He⁺ in a hard sphere with a rhombic field and an electric field

In atomic units and without spin, H = ½p² − 2/r + 0.3(x² − y²) + 0.5z in the continuum ball r < 2, with ψ = 0 at its wall. Enclose E, the lowest level with L_z ≡ 1 mod 2 and even parity in y. Levels are counted within that sector.

Bounds are rounded outwards (lower ones and floors down, upper ones up). Gaps come from the printed numbers.

Split off U = 0.3(x² − y²) + 0.5z, which is at least −1.2 − 1 = −2.2 in the ball. The rest separates, and local energies bound its first levels:
level | orbital (m) | at least | with U = −2.2
1 | 2p (1) | 0.574 | −1.626
2 | 3d (1) | 2.485 | 0.285
3 | 4f (1) | 4.572 | 2.372
4 | 4f (3) | 4.572 | 2.372
5 | 3p (1) | 5.046 | 2.846

Try f = r(2 − r)Y(1, 1), where Y(ℓ, m) are normalized spherical harmonics with Condon–Shortley signs, taken real and going as cos mφ.
  (x² − y²)Y(1, 1) = r²[(2/5)Y(1, 1) + (√210/35)Y(3, 3) − (√14/35)Y(3, 1)], and ⟨r²⟩ = 5/3.
  zY(1, 1) = r[(√5/5)Y(2, 1)], and ⟨r⟩ = 5/4.
With ⟨½p²⟩ = 21/8 and ⟨1/r⟩ = 7/8, E ≤ 2.625 − 1.75 + 0.2 ≤ 1.075, and the variance is 3.132. Temple's bound E ≥ ⟨H⟩ − variance/(ρ − ⟨H⟩) needs a floor ρ under level 2 but above ⟨H⟩, and 0.285 is too low.

To raise it, replace U by sU − 2.2(1 − s), so that every level rises with s. A floor ρ for one level then stays valid at larger s. There, each negative root of (H − ρ)v = μ(H − ρ)²v in a basis gives a floor ρ + 1/μ for one of the levels below (Lehmann). With 308 polynomials, and each s chosen beforehand from their Ritz values:
s | floor used | new floors, from level 1 | seconds, given the matrices
0.15 | 2.846 for level 5 | −1.274, 0.636, 2.693, 2.731 | 0.04
1 | 2.693 for level 3 | 0.684, 2.601 | 0.03
With ρ = 2.601 as the floor for level 2, the single function f gives about 1.0750 − 3.132/1.526, so E ≥ −1.0. Two orthogonal functions, each normalized, do better:
function | row of H | row of H² | coefficient
r(2 − r)Y(1, 1) | 1.075, 1.352 | 4.288, 16.270 | 5
r(2 − r)(r − 5/4)Y(1, 1) | 1.352, 6.115 | 16.270, 75.488 | −1
That mixture has ⟨H⟩ ≈ 19.47/26 ≈ 0.749, ⟨H²⟩ ≈ 19.988/26 ≈ 0.769 and variance 0.208, so 0.63 ≤ E ≤ 0.75.

Lehmann's lower bound is Temple's for the best mixture. Here it and Ritz's upper bound use polynomials in r, x, y and z that vanish at the wall, and Δ ≈ 1.92 is the distance to level 2.
degree | functions | Lehmann from 2.601 | Ritz | gap/Δ | seconds, given the matrices
2 | 1 | −1.0 | 1.1 | 1.1 | 0.005
3 | 3 | 0.638 | 0.711 | 0.038 | 0.004
4 | 7 | 0.677 | 0.688 | 0.0057 | 0.006
5 | 13 | 0.68457 | 0.68505 | 2.5e-4 | 0.006
6 | 22 | 0.684875 | 0.684963 | 4.6e-5 | 0.006
8 | 50 | 0.68495397 | 0.68495426 | 1.5e-7 | 0.006
The first floor, 0.285, is below E itself.

The best function has ⟨x² − y²⟩ ≈ 0.447 (f has 0.667) and ⟨z⟩ ≈ −0.136 (f has 0), and its largest weights are 0.9798 on Y(1, 1), 0.0176 on Y(2, 1), 0.0021 on Y(3, 3), 4.3e-4 on Y(3, 1) and 2.7e-5 on Y(4, 3) (uncertified).

Scaling the applied fields:
factor | steps in s | level 2's floor before | after | lower | upper
0.1 | 1 | 2.265 | 2.499 | 0.58922 | 0.58923
0.3 | 1 | 1.825 | 2.525 | 0.61678 | 0.61679
0.7 | 1 | 0.945 | 2.571 | 0.66112 | 0.66113
1 | 2 | 0.285 | 2.601 | 0.68495 | 0.68496
1.3 | 4 | −0.375 | 2.625 | 0.70075 | 0.70076